Replacing the long-range repulsion in 1-phenylbutadiene by a short-range lower bound

The molecule is C₁₀H₁₀, with the SMILES C=CC=Cc1ccccc1. Its 10 carbons, numbered in that order, have one π orbital each, and the 10 bonds are 1–2–…–10 and 5–10. The Hamiltonian is H = −t Σ hᵢⱼ + U Σ nᵢ↑nᵢ↓ + Σ Vᵢⱼ(nᵢ − 1)(nⱼ − 1), where hᵢⱼ = Σσ (c†ᵢσ cⱼσ + h.c.) hops along a bond. Here t = 2.4 eV and U = 8 eV. The geometry is idealized as flat, with bonds of 1.4 Å, regular rings, radial bonds from the rings and 120° angles in the chains; 1–2–3–4, 2–3–4–5 and 3–4–5–10 are trans. The last sum has each pair of atoms once. At r Å apart, Vᵢⱼ is the screened form U/(2√(1 + 0.6117r²)) rounded to 0.01 eV, which at the shortest distances gives 2.70 eV at 1.40 Å, 1.87 eV at 2.42 Å and 1.66 eV at 2.80 Å.

E₀ is the lowest energy of this finite Pariser–Parr–Pople model with 10 π electrons. How much of the repulsion can a short-range model keep, while staying below it as an operator?

Bounds are rounded outwards (lower ones down, upper ones up), and the uniform repulsion W is rounded down. Errors come from the printed numbers.

Up to one-body terms the repulsion is ½Σᵢⱼ Vᵢⱼnᵢnⱼ, with Vᵢᵢ = U. Some of its rows are:
atom 1: 8.00, 2.70, 1.87, 1.31, 1.02, 0.98, 0.78, 0.68, 0.69, 0.82
atom 2: 2.70, 8.00, 2.70, 1.87, 1.31, 1.16, 0.89, 0.78, 0.82, 1.02
atom 3: 1.87, 2.70, 8.00, 2.70, 1.87, 1.66, 1.16, 0.98, 1.02, 1.31
atom 4: 1.31, 1.87, 2.70, 8.00, 2.70, 1.87, 1.31, 1.16, 1.31, 1.87
atom 5: 1.02, 1.31, 1.87, 2.70, 8.00, 2.70, 1.87, 1.66, 1.87, 2.70
atom 6: 0.98, 1.16, 1.66, 1.87, 2.70, 8.00, 2.70, 1.87, 1.66, 1.87
atom 7: 0.78, 0.89, 1.16, 1.31, 1.87, 2.70, 8.00, 2.70, 1.87, 1.66
atom 8: 0.68, 0.78, 0.98, 1.16, 1.66, 1.87, 2.70, 8.00, 2.70, 1.87

Put xᵢ = nᵢ − 1, so that Σxᵢ = 0; all eigenvalues below are on such neutral vectors. If V − W is positive semidefinite on them, dropping ½x·(V − W)x can only lower the energy. This is Onsager's argument, and it leaves the repulsion W and a one-body potential. The simpler model's ground state, tried in the full H, also gives an upper bound. A uniform on-site W can be as large as V's least eigenvalue, 4.637 eV, whose charge pattern is (0.02, −0.06, 0.17, −0.27, 0.55, −0.41, 0.33, −0.30, 0.31, −0.36). With W = 4.63 eV, the dropped term's mean in H's numerical ground state is spread over V's eigenvectors as follows.

eigenvalue v | ⟨x²⟩ along it | ½(v − 4.63)⟨x²⟩
4.637 | 0.6416 | 0.002
4.851 | 0.5445 | 0.060
4.982 | 0.4717 | 0.083
5.098 | 0.4845 | 0.113
5.352 | 0.4431 | 0.160
6.141 | 0.2462 | 0.186
7.171 | 0.2148 | 0.273
7.827 | 0.1802 | 0.288
10.997 | 0.0446 | 0.142

A small semidefinite program then chooses, for each of three ranges, a W that is positive semidefinite on neutral vectors and makes that mean nearly least, and V − W ⪰ 0 is checked exactly after rounding. The table has each entry where some W isn't 0.

atom or pair | V | W on-site | W up to one bond | W up to two bonds
1 | 8.00 | 5.74 | 6.47 | 6.96
2 | 8.00 | 4.53 | 5.74 | 6.77
3 | 8.00 | 4.57 | 5.08 | 6.74
4 | 8.00 | 5.30 | 5.19 | 5.81
5 | 8.00 | 3.82 | 5.45 | 5.63
6 | 8.00 | 4.92 | 5.88 | 5.40
7 | 8.00 | 4.50 | 5.91 | 6.22
8 | 8.00 | 4.86 | 5.76 | 6.65
9 | 8.00 | 4.36 | 6.07 | 7.01
10 | 8.00 | 5.25 | 5.62 | 6.32
1–2 | 2.70 | 0 | 0.92 | 1.65
2–3 | 2.70 | 0 | 0.29 | 1.67
3–4 | 2.70 | 0 | 0.18 | 1.04
4–5 | 2.70 | 0 | 0.36 | 0.76
5–6 | 2.70 | 0 | 0.63 | 0.31
5–10 | 2.70 | 0 | 0.56 | 0.72
6–7 | 2.70 | 0 | 0.85 | 0.62
7–8 | 2.70 | 0 | 0.74 | 1.15
8–9 | 2.70 | 0 | 0.82 | 1.61
9–10 | 2.70 | 0 | 0.83 | 1.41
1–3 | 1.87 | 0 | 0 | 1.05
2–4 | 1.87 | 0 | 0 | 0.34
3–5 | 1.87 | 0 | 0 | 0.19
4–6 | 1.87 | 0 | 0 | 0.03
4–10 | 1.87 | 0 | 0 | 0.33
5–7 | 1.87 | 0 | 0 | −0.02
5–9 | 1.87 | 0 | 0 | 0.30
6–8 | 1.87 | 0 | 0 | 0.05
6–10 | 1.87 | 0 | 0 | −0.20
7–9 | 1.87 | 0 | 0 | 0.58
8–10 | 1.87 | 0 | 0 | 0.43

Each interacting model's energy is certified by Barta's inequality in Lieb's cone of spin-reflection-positive states, in about 0.6 s. The best determinant found, which breaks spin symmetry with |n↑ − n↓| up to 0.62, gives −17.638 eV, which is 2.108 eV above the last row's upper bound. Errors are measured from that bound, as shares of this correlation energy.

W | largest eigenvalue of V − W | dropped term's mean in H's state | Σ⟨nᵢ↑nᵢ↓⟩ in the simpler model | E₀ ≥ | E₀ ≤ | lower bound's error
none (Hartree) | 11.00 | 8.881 | 2.50 | −31.038 | −17.362 | 536%
uniform on-site | 6.37 | 1.307 | 1.77 | −21.151 | −19.638 | 67%
on-site | 6.18 | 1.114 | 1.74 | −20.942 | −19.656 | 57%
up to one bond | 4.16 | 0.486 | 1.69 | −20.250 | −19.727 | 24%
up to two bonds | 1.86 | 0.173 | 1.65 | −19.924 | −19.742 | 8.4%
all of V | 0.00 | 0.000 | 1.64 | −19.747 | −19.746 | –

Cutting V off in the fluctuations x, while keeping the one-body potential, isn't safe. Taking U alone or U and the bonds' Vᵢⱼ as W leaves least eigenvalues of −3.36 and −3.93 eV in V − W, and gives energies of about −16.058 and −19.621 eV, both above E₀.